Classical Heisenberg spins on the honeycomb bilayer, with J₁, J₁′ and J₂

The infinite honeycomb bilayer consists of the integer points (x, y, z) with z = 0 or 1 and x − y not divisible by 3, with metric R² = x² + xy + y² + z². Each site has a classical unit vector S in three dimensions, and H = Σ J Sᵢ·Sⱼ, counting each pair once, with couplings labelled by symmetry class.

class | R² | example | pairs per site
1 | 1 | (1,0,0) to (0,1,0), Δz = 0 | 3/2
1′ | 1 | (1,0,0) to (1,0,1), Δz = ±1 | 1/2
2 | 2 | (0,1,0) to (1,0,1) | 3/2

Bound the ground-state energy per site, E₀, for (J₁, J₁′, J₂) = (−3, −1, 2), (2, 1, 1), (3, 1, 1) and (−5, 3, −2).

The Luttinger–Tisza method relaxes |S| = 1 on every site to ⟨|S|²⟩ = 1 on average. The energy is then a quadratic form in Fourier modes, so E₀ ≥ min λ(k), where λ is the lowest eigenvalue of Λ = ½ Σ J e^(ik·r), summed over the separations r from one sublattice to another. Here k·r = ux + vy, and the sublattices are those of (0,1,0), (0,1,1), (1,0,0) and (1,0,1). The nonzero upper entries are
Λ₁₂ = Λ₃₄ = (1/2)J₁′
Λ₁₃ = Λ₂₄ = (1/2)J₁(e^(i(u−v)) + e^(iv) + e^(−iu))
Λ₁₄ = Λ₂₃ = (1/2)J₂(e^(i(u−v)) + e^(iv) + e^(−iu))

Symmetric points of the zone, with some exact eigenvalues, are:
k₁ = (0°, 0°): (J₁′ − 3J₁ − 3J₂)/2, (3J₁ − J₁′ − 3J₂)/2, (3J₂ − 3J₁ − J₁′)/2, (3J₁ + J₁′ + 3J₂)/2
k₂ = (120°, 0°): −J₁′/2 (×2), J₁′/2 (×2)
k₃ = (120°, 60°): (J₁ − J₁′ − J₂)/2, (J₁′ − J₁ − J₂)/2, (J₂ − J₁ − J₁′)/2, (J₁ + J₁′ + J₂)/2

For (−3, −1, 2), in terms of each class's mean C = ⟨Sᵢ·Sⱼ⟩, the energy per site is E = −(9/2)C₁ − (1/2)C₁′ + 3C₂ ≥ −8. A squared sum of the spins a, b, c, … of a cluster is never negative, and averaging it over the cluster's symmetry images constrains these means. Brackets give the classes of its pairs.
On the right triangle a (1,0,0), b (0,1,0), c (1,0,1) [ab in class 1; ac in 1′; bc in 2], ⟨|2b + c − a|²⟩ = 6 − 4C₁ − 2C₁′ + 4C₂, so L₁ = 3 − 2C₁ − C₁′ + 2C₂ ≥ 0. So E + 7 = (1/2)L₁ + (7/2)(1 − C₁) + 2(1 + C₂) ≥ 0.
In floating point, λ = −7, −1/2, −2 at the symmetric points. The least found is −7, at k₁.
Collinear spins at azimuth k·r + φ on the site at r (one φ for each sublattice), with k = (0°, 0°), φ = (0°, 180°, 0°, 180°), all at polar angle 90° (as whenever none is given), have C = (1, −1, −1) and E = −7. So E₀ = −7. Relative to the size of the upper bound, the gaps were 14% (bonds) and 0 (squares). The lower bound used only ⟨|S|²⟩ = 1, so it holds for every mode. The uniform mode has eigenvalue −2, so at magnetization M, E ≥ −7 + 5M², and a field h ≥ 10, which adds −hM, saturates the spins.

For (2, 1, 1), E = 3C₁ + (1/2)C₁′ + (3/2)C₂ ≥ −5.
On the sites of L₁, ⟨|a + 2b + c|²⟩ = 6 + 4C₁ + 2C₁′ + 4C₂, so L₂ = 3 + 2C₁ + C₁′ + 2C₂ ≥ 0. So E + 4 = (1/2)L₂ + 2(1 + C₁) + (1/2)(1 + C₂) ≥ 0.
Here λ = −4, −1/2, −1 at the symmetric points. The least found is −4, at k₁.
Collinear spins with k = (0°, 0°), φ = (0°, 0°, 180°, 180°) have C = (−1, 1, −1) and E = −4. So E₀ = −4. The gaps were 25% (bonds) and 0 (squares).

For (3, 1, 1), E = (9/2)C₁ + (1/2)C₁′ + (3/2)C₂ ≥ −13/2. Better, E + 11/2 = (1/2)L₂ + (7/2)(1 + C₁) + (1/2)(1 + C₂) ≥ 0.
Here λ = −11/2, −1/2, −3/2 at the symmetric points. The least found is −11/2, at k₁.
Collinear spins with k = (0°, 0°), φ = (0°, 0°, 180°, 180°) have C = (−1, 1, −1) and E = −11/2. So E₀ = −11/2. The gaps were 18% (bonds) and 0 (squares).

For (−5, 3, −2), E = −(15/2)C₁ + (3/2)C₁′ − 3C₂ ≥ −12.
On the sites of L₁, ⟨|2b − a − c|²⟩ = 6 − 4C₁ + 2C₁′ − 4C₂, so L₃ = 3 − 2C₁ + C₁′ − 2C₂ ≥ 0. So E + 9 = (3/2)L₃ + (9/2)(1 − C₁) ≥ 0.
Here λ = −9, −3/2, −3 at the symmetric points. The least found is −9, at k₁.
Collinear spins with k = (0°, 0°), φ = (0°, 0°, 0°, 0°) have C = (1, 1, 1) and E = −9. So E₀ = −9. The gaps were 33% (bonds) and 0 (squares).